Concavity in a coupling for hard-core bosons on a graph of six sites and nine bonds

The bonds ⟨ij⟩ are 1–2, 1–3, 2–4, 3–4, 3–5, 3–6, 4–5, 4–6, 5–6. N bosons, at most one to a site, have H = Σ [V nᵢnⱼ − t(bᵢ†bⱼ + bⱼ†bᵢ)]. Bound the lowest eigenvalue E(V) over the whole range given, and at its midpoint the ground-state mean O of dH/dV, which is Σ nᵢnⱼ.
  (a) N = 4; t = 1; −1 ≤ V ≤ 3
  (b) N = 4; t = 1; 2 ≤ V ≤ 4
  (c) N = 4; t = 2 on 1–2 and 1 elsewhere; 0 ≤ V ≤ 4

Bounds are rounded outwards (lower ones down, upper ones up). Percentages come from the rounded numbers as printed.

(a) No off-diagonal element is positive, so by Perron–Frobenius some ground state is nonnegative and has every symmetry. Up to the site permutations (5 6) and (1 2)(3 4), the amplitudes (with their weights) are ψ₁ on 111100 (1), ψ₂ on 111010 (4), ψ₃ on 110011 (1), ψ₄ on 101110 (4), ψ₅ on 101011 (2), ψ₆ on 100111 (2), ψ₇ on 001111 (1). The weight w counts the configurations that share an amplitude. H is symmetric for the squared norm Σ wψ², and ⟨H⟩ = Σ wψ(Hψ)/Σ wψ². On the amplitudes, H acts as
  (Hψ)₁ = 4Vψ₁ − 4ψ₂
  (Hψ)₂ = −ψ₁ + (−2 + 3V)ψ₂ − ψ₃ − ψ₄
  (Hψ)₃ = −4ψ₂ + 2Vψ₃ − 2ψ₆
  (Hψ)₄ = −ψ₂ + (−2 + 4V)ψ₄ − ψ₅ − ψ₆
  (Hψ)₅ = −2ψ₄ + 4Vψ₅ − 2ψ₆
  (Hψ)₆ = −ψ₃ − 2ψ₄ − 2ψ₅ + 3Vψ₆ − ψ₇
  (Hψ)₇ = −2ψ₆ + 6Vψ₇

For any positive ψ, the lowest level is a weighted average of the entry-by-entry ratios Hψ/ψ, as the overlap of ψ with that nonnegative ground state shows. So the least ratio is a lower bound (Barta). Barta's bound at the two ends:
  at V = −1, ψ = (28, 31, 33, 47, 41, 45, 37) gives Hψ = (−236, −263, −280, −399, −348, −381, −312) and E ≥ −399/47 ≥ −8.49
  at V = 3, ψ = (13, 25, 60, 8, 7, 18, 3) gives Hψ = (56, 94, 224, 30, 32, 69, 18) and E ≥ 56/15 ≥ 3.73
A minimum of linear functions is concave, so in between E lies above the chord through these bounds: E ≥ −5.435 + 3.055V.

The trial state (7, 10, 15, 6, 5, 8, 2) gives
  E ≤ [−280 − 1920 − 840 − 840 − 280 − 624 − 32 + (196 + 1200 + 450 + 576 + 200 + 384 + 24)V]/(49 + 400 + 225 + 144 + 50 + 128 + 4) = (−4816 + 3030V)/1000,
so −2.380 ≤ E(1) ≤ −1.78. The midpoint's ground state is a trial state at both ends, so E(midpoint ± s) ≤ E(midpoint) ± sO. Thus (3.73 + 1.78)/2 ≤ O ≤ (−1.78 + 8.49)/2, or 2.755 ≤ O ≤ 3.355. Numerically (uncertified) E(1) ≈ −1.787 and O ≈ 3.037, so the range is 20% of |O|.

(b) Now
  (Hψ)₁ = 4Vψ₁ − 4ψ₂
  (Hψ)₂ = −ψ₁ + (−2 + 3V)ψ₂ − ψ₃ − ψ₄
  (Hψ)₃ = −4ψ₂ + 2Vψ₃ − 2ψ₆
  (Hψ)₄ = −ψ₂ + (−2 + 4V)ψ₄ − ψ₅ − ψ₆
  (Hψ)₅ = −2ψ₄ + 4Vψ₅ − 2ψ₆
  (Hψ)₆ = −ψ₃ − 2ψ₄ − 2ψ₅ + 3Vψ₆ − ψ₇
  (Hψ)₇ = −2ψ₆ + 6Vψ₇

Barta's bound at the two ends:
  at V = 2, ψ = (16, 26, 49, 11, 9, 19, 4) gives Hψ = (24, 28, 54, 12, 12, 21, 10) and E ≥ 14/13 ≥ 1.07
  at V = 4, ψ = (8, 18, 55, 5, 4, 13, 2) gives Hψ = (56, 112, 342, 35, 28, 81, 22) and E ≥ 342/55 ≥ 6.21
The chord gives E ≥ −4.07 + 2.57V.

The trial state (3, 6, 14, 2, 1, 4, 1) gives
  E ≤ [−72 − 744 − 448 − 120 − 24 − 168 − 8 + (36 + 432 + 392 + 64 + 8 + 96 + 6)V]/(9 + 144 + 196 + 16 + 2 + 32 + 1) = (−1584 + 1034V)/400,
so 3.640 ≤ E(3) ≤ 3.8. The ends then give (6.21 − 3.8) ≤ O ≤ (3.8 − 1.07), or 2.410 ≤ O ≤ 2.730. Numerically E(3) ≈ 3.776 and O ≈ 2.560, so the range is 13% of |O|.

(c) Now
  (Hψ)₁ = 4Vψ₁ − 4ψ₂
  (Hψ)₂ = −ψ₁ + (−2 + 3V)ψ₂ − ψ₃ − ψ₄
  (Hψ)₃ = −4ψ₂ + 2Vψ₃ − 2ψ₆
  (Hψ)₄ = −ψ₂ + (−3 + 4V)ψ₄ − ψ₅ − ψ₆
  (Hψ)₅ = −2ψ₄ + 4Vψ₅ − 3ψ₆
  (Hψ)₆ = −ψ₃ − 2ψ₄ − 3ψ₅ + 3Vψ₆ − ψ₇
  (Hψ)₇ = −2ψ₆ + 6Vψ₇

Barta's bound at the two ends:
  at V = 0, ψ = (25, 35, 46, 55, 51, 59, 21) gives Hψ = (−140, −196, −258, −310, −287, −330, −118) and E ≥ −62/11 ≥ −5.64
  at V = 4, ψ = (7, 16, 49, 5, 5, 13, 2) gives Hψ = (48, 99, 302, 31, 31, 80, 22) and E ≥ 80/13 ≥ 6.15
The chord gives E ≥ −5.64 + 2.9475V.

The trial state (3, 5, 10, 3, 3, 5, 1) gives
  E ≤ [−60 − 520 − 300 − 264 − 126 − 260 − 10 + (36 + 300 + 200 + 144 + 72 + 150 + 6)V]/(9 + 100 + 100 + 36 + 18 + 50 + 1) = (−1540 + 908V)/314,
so 0.255 ≤ E(2) ≤ 0.88. The ends then give (6.15 − 0.88)/2 ≤ O ≤ (0.88 + 5.64)/2, or 2.635 ≤ O ≤ 3.260. Numerically E(2) ≈ 0.875 and O ≈ 2.923, so the range is 21% of |O|.